A particle in a wavy disc with the harmonics 3, 4 and 6

A hard wall follows (1.5ρ cos t, ρ sin t), with ρ = 1 + 0.1 cos 3t + 0.05 cos 4t + 0.05 cos 6t. Bound the lowest eigenvalue λ of the continuum −∇² inside.

Bounds, including those on the sums u and v, are rounded outwards (lower ones down, upper ones up). Percentages come from the printed bounds.

The area is 1.51125π, so Faber–Krahn gives λ ≥ 3.826. In polar coordinates, these two sums solve −∇²ψ = k²ψ exactly, for k = 2.02 and 2.11:

u = J₀(2.02r) − 0.16 J₁(2.02r) cos θ + 0.51 J₂(2.02r) cos 2θ + 0.44 J₃(2.02r) cos 3θ − 0.05 J₄(2.02r) cos 4θ + 0.34 J₅(2.02r) cos 5θ + 11 J₆(2.02r) cos 6θ
v = J₀(2.11r) − 0.18 J₁(2.11r) cos θ + 0.39 J₂(2.11r) cos 2θ + 0.3 J₃(2.11r) cos 3θ − 0.23 J₄(2.11r) cos 4θ − 0.66 J₅(2.11r) cos 5θ + 6.4 J₆(2.11r) cos 6θ

Along the part of the wall that symmetry doesn't repeat, with each term rounded to four decimals and left out if that gives zero:

t | r, θ | u on the wall | v on the wall
0° | 1.800, 0.0° | −0.3949 − 0.0129 + 0.2240 + 0.1772 − 0.0113 + 0.0317 + 0.3389 = 0.3527 | −0.4025 − 0.0025 + 0.1598 + 0.1254 − 0.0576 − 0.0724 + 0.2446 = −0.0052
15° | 1.613, 10.1° | −0.3346 − 0.0375 + 0.2300 + 0.1337 − 0.0064 + 0.0130 + 0.0945 = 0.0927 | −0.3648 − 0.0316 + 0.1718 + 0.0967 − 0.0332 − 0.0301 + 0.0688 = −0.1224
30° | 1.288, 21.1° | −0.0972 − 0.0703 + 0.1737 + 0.0468 − 0.0004 − 0.0021 − 0.0342 = 0.0163 | −0.1498 − 0.0733 + 0.1363 + 0.0348 − 0.0022 + 0.0049 − 0.0253 = −0.0746
45° | 1.121, 33.7° | 0.0750 − 0.0727 + 0.0799 − 0.0147 + 0.0019 − 0.0042 − 0.0248 = 0.0404 | 0.0208 − 0.0790 + 0.0638 − 0.0110 + 0.0099 + 0.0098 − 0.0184 = −0.0041
60° | 1.060, 49.1° | 0.1436 − 0.0590 − 0.0279 − 0.0563 + 0.0021 − 0.0014 + 0.0081 = 0.0092 | 0.0904 − 0.0649 − 0.0224 − 0.0426 + 0.0111 + 0.0032 + 0.0060 = −0.0192
75° | 0.993, 68.1° | 0.2200 − 0.0344 − 0.1304 − 0.0521 − 0.0001 + 0.0023 + 0.0089 = 0.0142 | 0.1688 − 0.0382 − 0.1052 − 0.0395 − 0.0004 − 0.0054 + 0.0066 = −0.0133
90° | 1.000, 90.0° | 0.2124 − 0.1822 − 0.0018 − 0.0140 = 0.0144 | 0.1609 − 0.1469 − 0.0095 − 0.0104 = −0.0059
105° | 1.141, 111.9° | 0.0533 + 0.0322 − 0.1527 + 0.0725 − 0.0001 − 0.0043 + 0.0195 = 0.0204 | −0.0010 + 0.0348 − 0.1216 + 0.0545 − 0.0006 + 0.0102 + 0.0145 = −0.0092
120° | 1.289, 130.9° | −0.0984 + 0.0492 − 0.0335 + 0.0874 + 0.0040 + 0.0033 + 0.0242 = 0.0362 | −0.1510 + 0.0513 − 0.0263 + 0.0651 + 0.0214 − 0.0077 + 0.0179 = −0.0293
135° | 1.301, 146.3° | −0.1100 + 0.0616 + 0.0907 + 0.0203 + 0.0031 + 0.0081 − 0.0567 = 0.0171 | −0.1622 + 0.0640 + 0.0710 + 0.0151 + 0.0162 − 0.0190 − 0.0419 = −0.0568
150° | 1.288, 158.9° | −0.0972 + 0.0703 + 0.1737 − 0.0468 − 0.0004 + 0.0021 − 0.0342 = 0.0675 | −0.1498 + 0.0733 + 0.1363 − 0.0348 − 0.0022 − 0.0049 − 0.0253 = −0.0074
165° | 1.405, 169.9° | −0.2000 + 0.0626 + 0.2297 − 0.1061 − 0.0042 − 0.0073 + 0.0454 = 0.0201 | −0.2475 + 0.0625 + 0.1776 − 0.0783 − 0.0222 + 0.0171 + 0.0334 = −0.0574
180° | 1.500, 180.0° | −0.2701 + 0.0524 + 0.2481 − 0.1383 − 0.0068 − 0.0153 + 0.1321 = 0.0021 | −0.3108 + 0.0496 + 0.1891 − 0.1012 − 0.0356 + 0.0355 + 0.0968 = −0.0766

A fine grid with a bound on the second derivative proves u ≥ 0.0021 and v ≤ −0.0036 on the whole wall. As v(0) = 1, a nodal domain of v lies inside, so λ ≤ 2.11² = 4.4521. If u were negative somewhere inside, that nodal domain would have the level 2.02², and so by Faber–Krahn an area of at least 1.417π. For r ≤ 0.35, |Jₘ(x)| ≤ (x/2)ᵐ/m! gives u ≥ J₀(0.707) − 0.092 > 0. The remaining area 1.38875π is too small. So u is positive, and by Barta λ ≥ 2.02² = 4.0804. Linear programs for the coefficients, which must leave a margin for the gaps in the grid, give:

highest order | lower | upper | gap/upper | time
0 | 1.78 | 6.03 | 70% | 0.2 s
1 | 2.10 | 5.79 | 64% | 0.3 s
2 | 3.42 | 4.73 | 28% | 0.4 s
4 | 3.94 | 4.52 | 13% | 0.5 s
7 | 4.13 | 4.40 | 6.1% | 1.1 s
11 | 4.214 | 4.314 | 2.3% | 1.4 s
17 | 4.240 | 4.289 | 1.1% | 1.2 s

The best lower bound, 4.240, beats Faber–Krahn by 11%.